Diamagnetism and the Landau bound combined

(a) A particle in the plane has H = Π² + V, where Π = p − A and ħ = 2m = 1. The field curl A is B = 9r/2 + 1, and V = 4r⁴. Enclose its lowest energy E₀ over all angular momenta.
(b) As in (a), with B = 9r/2 + 4.
(c) As in (a), with B = 9r/2 + 6.

Bounds are rounded outwards (lower ones down, upper ones up). Gaps and percentages come from the rounded numbers as printed.

(a) As [Π₁, Π₂] = iB, Π² − B is a square. By the diamagnetic inequality also Π² ≥ div W − W² for any radial field W, with div W = W′ + W/r. Mixing them in shares θ and 1 − θ gives H ≥ U = V + θB + (1 − θ)(div W − W²).

θ = 1 has U = 4r⁴ + 9r/2 + 1, and so E₀ ≥ 1.

θ = 0 with W = 2r²/3 + 5r/3 has
  U = 4r⁴ + (−4r⁴/9 − 20r³/9 − 25r²/9 + 2r + 10/3) = 32r⁴/9 − 20r³/9 − 25r²/9 + 2r + 10/3
  U − 10/3 = 32r⁴/9 − 20r³/9 − 25r²/9 + 2r = r(r − 2/3)²(32r/9 + 14/27) + 2r(r − 11/12)² + 173r/1944 ≥ 0
so E₀ ≥ 10/3 > 3.33.

θ = 1/2 with W = 13r/4 has
  U = 4r⁴ + (1/2)(9r/2 + 1) + (1/2)(13/2 − 169r²/16) = 4r⁴ − 169r²/32 + 9r/4 + 15/4
  U − 11/3 = 4r⁴ − 169r²/32 + 9r/4 + 1/12 = r(r − 2/3)²(4r + 16/3) + (5/96)(r − 52/45)² + 67/4860 ≥ 0
so E₀ ≥ 11/3 > 3.66.

Upper bound. Take A azimuthal, of size 3r²/2 + r/2. Radial states see the potential 25r⁴/4 + 3r³/2 + r²/4. The state ψ = e^(−a²r²/2) has ⟨rⁿ⁺²⟩/⟨rⁿ⟩ = (n + 2)/(2a²) and ⟨r⟩ = √π/(2a), and kinetic energy a². So ⟨H⟩ = a² + 25/(2a⁴) + 9√π/(8a³) + 1/(4a²), which has a minimum near a = 1.77, and a = 7/4 gives E₀ ≤ 49/16 + 3200/2401 + 72√π/343 + 4/49 < 4.85.

So 3.66 ≤ E₀ ≤ 4.85, a gap of 30% of ⟨Π²⟩ (3.99). Numerically (uncertified) E₀ ≈ 4.787. On the same scale the lower bounds 1.00, 3.33 and 3.66 miss it by 95%, 37% and 28%, and the upper by 1.6%.

(b) θ = 1 has U = 4r⁴ + 9r/2 + 4, and so E₀ ≥ 4.

θ = 0 with W = r²/2 + 2r has
  U = 4r⁴ + (−r⁴/4 − 2r³ − 4r² + 3r/2 + 4) = 15r⁴/4 − 2r³ − 4r² + 3r/2 + 4
  U − 3 = 15r⁴/4 − 2r³ − 4r² + 3r/2 + 1 = r(r − 9/10)²(15r/4 + 19/4) + (121/80)(r − 4/5)² + 29r/400 + 4/125 ≥ 0
so E₀ ≥ 3.

θ = 3/4 with W = 17r/4 + 1/4 has
  U = 4r⁴ + (3/4)(9r/2 + 4) + (1/4)(−289r²/16 − 17r/8 + 135/16 + 1/(4r)) = 4r⁴ − 289r²/64 + 91r/32 + 327/64 + 1/(16r)
  r(U − 23/4) = 4r⁵ − 289r³/64 + 91r²/32 − 41r/64 + 1/16 = (r − 1/2)²[(r − 1/4)²(4r + 4) + 2r² + 3r/16] + 3r³/64 + r²/32 ≥ 0
so E₀ ≥ 23/4 = 5.75.

Upper bound. Take A azimuthal, of size 3r²/2 + 2r. Radial states see the potential 25r⁴/4 + 6r³ + 4r². The state ψ = e^(−a²r²/2) has ⟨rⁿ⁺²⟩/⟨rⁿ⟩ = (n + 2)/(2a²) and ⟨r⟩ = √π/(2a), and kinetic energy a². So ⟨H⟩ = a² + 25/(2a⁴) + 9√π/(2a³) + 4/a², which has a minimum near a = 2.01, and a = 2 gives E₀ ≤ 4 + 25/32 + 9√π/16 + 1 = 185/32 + 9√π/16 < 6.78.

So 5.75 ≤ E₀ ≤ 6.78, a gap of 16% of ⟨Π²⟩ (6.26). Numerically (uncertified) E₀ ≈ 6.745. On the same scale the lower bounds 4.00, 3.00 and 5.75 miss it by 44%, 60% and 16%, and the upper by 0.56%.

(c) θ = 1 has U = 4r⁴ + 9r/2 + 6, and so E₀ ≥ 6.

θ = 0 with W = 2r has
  U = 4r⁴ + (4 − 4r²) = 4r⁴ − 4r² + 4
  U − 3 = 4r⁴ − 4r² + 1 = 4(r² − 1/2)² ≥ 0
so E₀ ≥ 3.

θ = 9/10 with W = 7r + 1/2 has
  U = 4r⁴ + (9/10)(9r/2 + 6) + (1/10)(−49r² − 7r + 55/4 + 1/(2r)) = 4r⁴ − 49r²/10 + 67r/20 + 271/40 + 1/(20r)
  r(U − 15/2) = 4r⁵ − 49r³/10 + 67r²/20 − 29r/40 + 1/20 = (r − 1/6)²[4r(r − 1/2)² + (16/3)(r − 167/320)² + 2117/6400] + (1/135)(r − 1/4)² ≥ 0
so E₀ ≥ 15/2 = 7.5.

Upper bound. Take A azimuthal, of size 3r²/2 + 3r. Radial states see the potential 25r⁴/4 + 9r³ + 9r². The state ψ = e^(−a²r²/2) has ⟨rⁿ⁺²⟩/⟨rⁿ⟩ = (n + 2)/(2a²) and ⟨r⟩ = √π/(2a), and kinetic energy a². So ⟨H⟩ = a² + 25/(2a⁴) + 27√π/(4a³) + 9/a², which has a minimum near a = 2.18, and a = 9/4 gives E₀ ≤ 81/16 + 3200/6561 + 16√π/27 + 16/9 < 8.38.

So 7.50 ≤ E₀ ≤ 8.38, a gap of 11% of ⟨Π²⟩ (7.99). Numerically (uncertified) E₀ ≈ 8.332. On the same scale the lower bounds 6.00, 3.00 and 7.50 miss it by 29%, 67% and 10%, and the upper by 0.60%.